Second-order bounds on the occupation of 4a″ in glyoxylic acid

Glyoxylic acid, C₂H₂O₃, has the SMILES O=CC(=O)O, whose order numbers its heavy atoms. It is held planar, with these (y, z) in Å: O1 (−0.11, 1.95), C2 (0.57, 0.96), C3 (0.01, −0.47), O4 (0.75, −1.44), O5 (−1.32, −0.51), H on C2 (1.68, 0.97), H on O5 (−1.58, −1.45). Ĥ is the Coulomb Hamiltonian of 8 electrons (30 more are frozen) in 8 orbitals: 2a″² 15a′² 3a″² 16a′² of Hartree–Fock (RHF) in cc-pVDZ, and the span of their 4 most occupied MP2 natural virtuals. Its rounded integrals define a finite-basis problem, not the continuum one. Energies are in Eh, with totals counted from E(RHF) = −301.506 Eh. The Fock levels are 2a″ −0.555 (55% on O1), 15a′ −0.520 (55% on O4), 3a″ −0.499 (55% on O4), 16a′ −0.448 (43% on O1), 4a″ 0.202 (35% on C2), 5a″ 0.441 (41% on C3), 17a′ 0.817 and 18a′ 0.911. Percentages are uncertified weights of orbitals on atoms and, below, of vectors in excitations i → a of the RHF determinant (only the largest are listed).

ψ is the lowest of 900 ¹A′ states (in Cs), and A is the occupation of 4a″, the number of electrons in that orbital. Operators are projected on these states. Enclose ⟨A⟩ in ψ with a width quadratic in the error of the trial states φ: the normalized Møller–Plesset wavefunctions through a given order. A sharp floor under the second level may be used. Bounds are rounded outwards. Widths are taken from the printed bounds; other table entries, intermediate steps and diagnostics use unrounded values.

As exceptions, shares of the width and ratios quoted in the text come from the printed numbers. The bound s on the sine of φ's angle to ψ is rounded up.

The one-electron matrix of A has the rounded eigenvalues 0 (×7), 1. Filling the unrounded ones from either end with 4 pairs gives A₋ = 0 ≤ A ≤ A₊ = 2. The second ¹A′ level (77% 3a″ → 4a″), rounded down, is β = 0.383. A verified Cholesky factorization of Ĥ − β plus a rank-one term proves that only ψ lies below it (this step needs the whole matrix, and is not timed below). Let E and a be the means in φ, r = (Ĥ − E)φ, σ = ‖r‖ and f = (A − a)φ. By Temple and Eckart, the sine of φ's angle to ψ is at most s = σ/√(σ² + (β − E)²).

For x ⊥ φ, subtracting [Ĥ, |x⟩⟨φ| − |φ⟩⟨x|] from A leaves ⟨A⟩ unchanged since ψ is an eigenstate (the hypervirial theorem). In φ, the mean becomes a′ = a − 2⟨r, x⟩ and the spread ρ = ‖f − Kx‖, where K is Ĥ − E projected off φ. Splitting ψ along and across φ then puts ⟨A⟩ between a′ ∓ 2sρ + s²(A∓ − a′ ∓ 2σ‖x‖), and solving Kx ≈ f removes the term linear in s.

Order 3 has E = −0.0903 and σ = 0.01602, so s = 0.01602/√(0.01602² + 0.4733²) ≈ 0.0339. It has a = 0.05581, ‖f‖ = 0.2914 and ⟨r, f⟩ = −0.00166. On f, K has mean 1.1487 and root mean square 1.2239, so the best multiple is x = (1.1487/1.2239²) f = 0.767 f, with ρ = 0.2914×√(1 − (1.1487/1.2239)²) ≈ 0.101. With x minimizing ρ among m vectors f, Kf, …:
m | ms | ρ | ‖x‖ | a′ | 2sρ | lower | upper
0 | – | 0.291 | 0 | 0.05581 | 0.0197 | 0.036 | 0.078
1 | 3 | 0.101 | 0.224 | 0.05836 | 0.00680 | 0.051 | 0.068
2 | 7 | 0.0404 | 0.275 | 0.05966 | 0.00273 | 0.0568 | 0.0647
4 | 14 | 0.0109 | 0.291 | 0.05995 | 0.000741 | 0.0591 | 0.0630
8 | 19 | 0.00121 | 0.294 | 0.05999 | 8.15×10⁻⁵ | 0.0598 | 0.0624
16 | 26 | 1.81×10⁻⁵ | 0.295 | 0.05999 | 1.22×10⁻⁶ | 0.0599 | 0.0623

At m = 8 the bounds are 0.05999 − 8.15×10⁻⁵ − 0.00114×(0.060 + 0.0094) and 0.05999 + 8.15×10⁻⁵ + 0.00114×(1.940 + 0.0094). The two terms in ρ are then 6.3% of the width, against 94% at m = 0. The last x is 50% 2a″² → 4a″², 15% 3a″² → 4a″² and 9.9% 2a″ 3a″ → 4a″², and its largest contributions to a′ − a are 0.0015 (2a″² → 4a″²), 0.00052 (2a″² → 4a″ 5a″) and 0.00038 (2a″ 3a″ → 4a″²).

Diagonalization gives 0.0601707, from which these errors are counted. Each row uses the first m within 15% of its best width, and the last column divides its width by 0.0602, the distance from RHF's 0 to the uncertified true 0.0602 (A₋ or A₊ marks a bound no better than that):
φ | dimension | σ | s | error of a | of the last a′ | width at m = 0 | m used | lower | upper | relative width
RHF | 1 | 0.388 | 0.712 | −0.060 | −0.060 | 1.1 | 0 | A₋ | 1.1 | 18
order 1 | 81 | 0.108 | 0.227 | −0.029 | −0.0068 | 0.23 | 4 | 0.04 | 0.16 | 2.0
order 2 | 611 | 0.0410 | 0.0866 | −0.011 | −0.0011 | 0.12 | 8 | 0.058 | 0.074 | 0.27
order 3 | 891 | 0.0160 | 0.0339 | −0.0044 | −0.00018 | 0.042 | 8 | 0.0598 | 0.0624 | 0.043
order 4 | 900 | 0.00639 | 0.0136 | −0.0017 | −3.0×10⁻⁵ | 0.017 | 16 | 0.06012 | 0.06050 | 0.0063
order 6 | 900 | 0.00104 | 0.00221 | −0.00022 | −8.5×10⁻⁷ | 0.0027 | 16 | 0.0601695 | 0.0601795 | 0.00017

For RHF the commutator gains less than 15%. From order 1 to order 6, s falls 100-fold, the plain width 85-fold and the corrected one 12000-fold. The largest changes of occupation from RHF are 2a″ −0.052, 3a″ −0.037, 4a″ +0.060, 5a″ +0.031 and 17a′ +0.017 (uncertified).

Changing C3–O4 from 1.22 Å (moving its two sides rigidly), with new orbitals, order 6 gives:
C3–O4 | RHF | range | s | m | ρ | a′ | lower | upper
1.10 Å | 0 | [0, 2] | 0.0019 | 16 | 5.4×10⁻⁶ | 0.0581699 | 0.0581696 | 0.0581763
1.40 Å | 0 | [0, 2] | 0.0035 | 16 | 4.9×10⁻⁵ | 0.072540 | 0.072538 | 0.072564

So ⟨A⟩ rises at each step from 1.10 Å to 1.40 Å.